Testing whether energies add for a quadratic-plus-quartic potential in two dimensions

A particle in two dimensions has H = −∇² + V with V = r⁴/4 + 9r² (ħ²/2m = 1). E₀ is its lowest energy. The ground state has no node, so work among radial states. Here ∇²ψ = ψ″ + ψ′/r, with weight r. Let e₁ and e₂ be the corresponding energies with V replaced by V₁ = r⁴/4 and by V₂ = 9r². Prove or refute the claim E₀ ≥ e₁ + e₂.

Bounds are rounded outwards (lower ones down, upper ones up). Percentages and bounds on e₁ + e₂ come from the rounded numbers as printed.

Adding the two Hamiltonians counts the kinetic energy twice, so the claim is not automatic. For real W(r), integrating ‖ψ′ + Wψ‖² by parts gives H = A†A + U, with A = d/dr + W and U = V + div W − W², where div W = W′ + W/r (it is enough to treat ψ that vanish near r = 0). As A†A ≥ 0, H ≥ inf U, and a number lies under U if the difference can be written with no negative term.

For V₁. With W = ar, U = r⁴/4 − a²r² + 2a, and inf U is largest near a = 0.794. For W = 2r/3,
  div W = 4/3 and W² = 4r²/9
  U = r⁴/4 − 4r²/9 + 4/3
  U − 9/8 = r⁴/4 − 4r²/9 + 5/24 = (1/4)(r² − 8/9)² + 7/648 ≥ 0
so e₁ ≥ 9/8 > 1.12.

For V₂. With W = ar, U = (9 − a²)r² + 2a, and inf U is largest near a = 3.00. For W = 3r,
  div W = 6 and W² = 9r²
  U = 6
so e₂ ≥ 6.

For V. The state ψ = e^(−ar²/2) has ⟨rⁿ⁺²⟩/⟨rⁿ⟩ = (n + 2)/(2a), and kinetic energy a. So ⟨H⟩ = a + 1/(2a²) + 9/a, which has a minimum near a = 3.05, and a = 3 gives E₀ ≤ 3 + 1/18 + 3 = 109/18 < 6.06.

So E₀ ≤ 6.06 < 7.12 ≤ e₁ + e₂, and the claim is false. Numerically (uncertified) e₁ ≈ 1.477, e₂ ≈ 6.000 and E₀ ≈ 6.054, so the sum is off by 24% of the zero-point energy.